Bottom of the lowest band, from local energies, in a face-centred cubic lattice with space group Fm3̄

A particle in the infinite continuum has H = −∇² + V, where

V = 15 C₁ + 2 C₂
C₁ = cos x cos y cos z
C₂ = cos(4x + 2z) + cos(4x − 2z) + cyclic

Lengths are in units of a/2π and energies of (2πħ/a)²/2m, for a cube of side a. Reciprocal vectors G = (h, j, l) have integer entries that are all even or all odd, and |G|² = h² + j² + l². Bound the least energy E₀, which is measured from V's mean. “+ cyclic” adds the two images, under x → y → z → x, of all the terms before it in its sum.

Bounds are rounded outwards (lower ones down, upper ones up). Percentages come from the printed numbers.

Term by term V ≥ −(15×1 + 2×6) = −27, and subdividing the cell proves V ≥ v = −13.3. To improve on E₀ ≥ −13.3, write H = (∇ + ∇S)†·(∇ + ∇S) + ε, with S real and periodic. Here ε = V + ∇²S − |∇S|² is the local energy of exp(−S). The first term is nonnegative and annihilates exp(−S), so min ε ≤ E₀ ≤ max ε (Barta).

Build S from C₁ and C₂. Each symmetrized wave C below has −∇²C = tC, so its coefficient in ∇Cᵢ·∇Cⱼ is that in CᵢCⱼ times (tᵢ + tⱼ − t)/2.

wave | t | size at most
C₁ | 3 | 1
C₂ | 20 | 6
C₃ = cos 2x + cos 2y + cos 2z | 4 | 3
C₄ = cos(2x + 2y) + cos(2x − 2y) + cyclic | 8 | 6
C₅ = cos 3x cos y cos z + cyclic | 11 | 3
C₆ = cos 2x cos 2y cos 2z | 12 | 1
C₇ = cos 4x + cos 4y + cos 4z | 16 | 3
C₈ = cos 3x cos 3y cos z + cyclic | 19 | 3
C₉ = cos 4x cos 2y cos 2z + cyclic | 24 | 3
C₁₀ = cos 5x cos y cos z + cyclic | 27 | 3
C₁₁ = cos 5x cos y cos 3z + cyclic | 35 | 3
C₁₂ = cos 6x cos 4y cos 2z + cyclic | 56 | 3
C₁₃ = cos 8x + cos 8y + cos 8z | 64 | 3
C₁₄ = cos(8x + 4z) + cos(8x − 4z) + cyclic | 80 | 6

C₁² = 1/8 + (1/8) C₃ + (1/16) C₄ + (1/8) C₆, so |∇C₁|² = 3/8 + (1/8) C₃ − (1/16) C₄ − (3/8) C₆
C₁C₂ = (1/2) C₅ + (1/2) C₈ + (1/2) C₁₀ + (1/2) C₁₁, so ∇C₁·∇C₂ = 3 C₅ + C₈ − C₁₀ − 3 C₁₁
C₂² = 3 + C₇ + 4 C₉ + 4 C₁₂ + C₁₃ + (1/2) C₁₄, so |∇C₂|² = 60 + 12 C₇ + 32 C₉ − 32 C₁₂ − 12 C₁₃ − 10 C₁₄

For S = s₁C₁ + s₂C₂, ε has mean −0.375 s₁² − 60 s₂², and its terms include C₁ times 15 − 3 s₁ and C₂ times 2 − 20 s₂.

The coefficients 5 and 0.1 would make ∇²S cancel V. Tuned for a term-by-term estimate, S = 0.1 C₂ gives
ε = −0.6 + 15 C₁ − 0.12 C₇ − 0.32 C₉ + 0.32 C₁₂ + 0.12 C₁₃ + 0.1 C₁₄.
The waves add up to at most 18.240 in size, so E₀ ≥ −18.84, which is no better than v.

Tuned for the true minimum, S = 1.6 C₁ + 0.07 C₂ gives
ε = −1.254 + 10.2 C₁ + 0.6 C₂ − 0.32 C₃ + 0.16 C₄ − 0.672 C₅ + 0.96 C₆ − 0.0588 C₇ − 0.224 C₈ − 0.1568 C₉ + 0.224 C₁₀ + 0.672 C₁₁ + 0.1568 C₁₂ + 0.0588 C₁₃ + 0.049 C₁₄.
Subdivision proves −8.23 ≤ ε ≤ 13.9 everywhere.

Since min ε is concave in S, it can be maximized numerically, and then proved by subdivision. The listed waves join S in order of their terms' sizes in the last ε above. The shortfall is measured from the upper end of −6.893 ≤ E₀ ≤ −6.892, which Ritz's method and a Schur complement give in 591 fully symmetric functions (the ground state is positive, so it has that symmetry).

waves in S | rounded coefficients of C₁, C₂ | E₀ ≥ | relative shortfall | time
C₁ and C₂ | 1.6, 0.08 | −8.18 | 19% | 0.9 s
+ C₅, C₁₁ | 2.2, 0.05 | −7.89 | 14% | 0.7 s
+ C₃, C₄, C₆ | 2.9, 0.07 | −7.35 | 6.6% | 0.7 s
+ C₇, C₈, C₉, C₁₀, C₁₂, C₁₃, C₁₄ | 3.2, 0.07 | −7.08 | 2.7% | 1.3 s

The dual of the first row minimizes the energy over densities subject only to the uncertainty relation ⟨−∇²⟩ ≥ (9/4) ⟨C₁⟩²/⟨3/8 + (1/8) C₃ − (1/16) C₄ − (3/8) C₆⟩ and those for other mixtures of C₁ and C₂. These means are uncertified:

mean of | relaxed density | ground state
C₁ | −0.60 | −0.62
C₂ | −0.40 | −0.15
−∇² | 1.7 | 2.7

Second-order perturbation theory gives −15²×(1/8)/3 − 2²×3/20 ≈ −9.975, which is provably too low, by about 45% of |E₀|.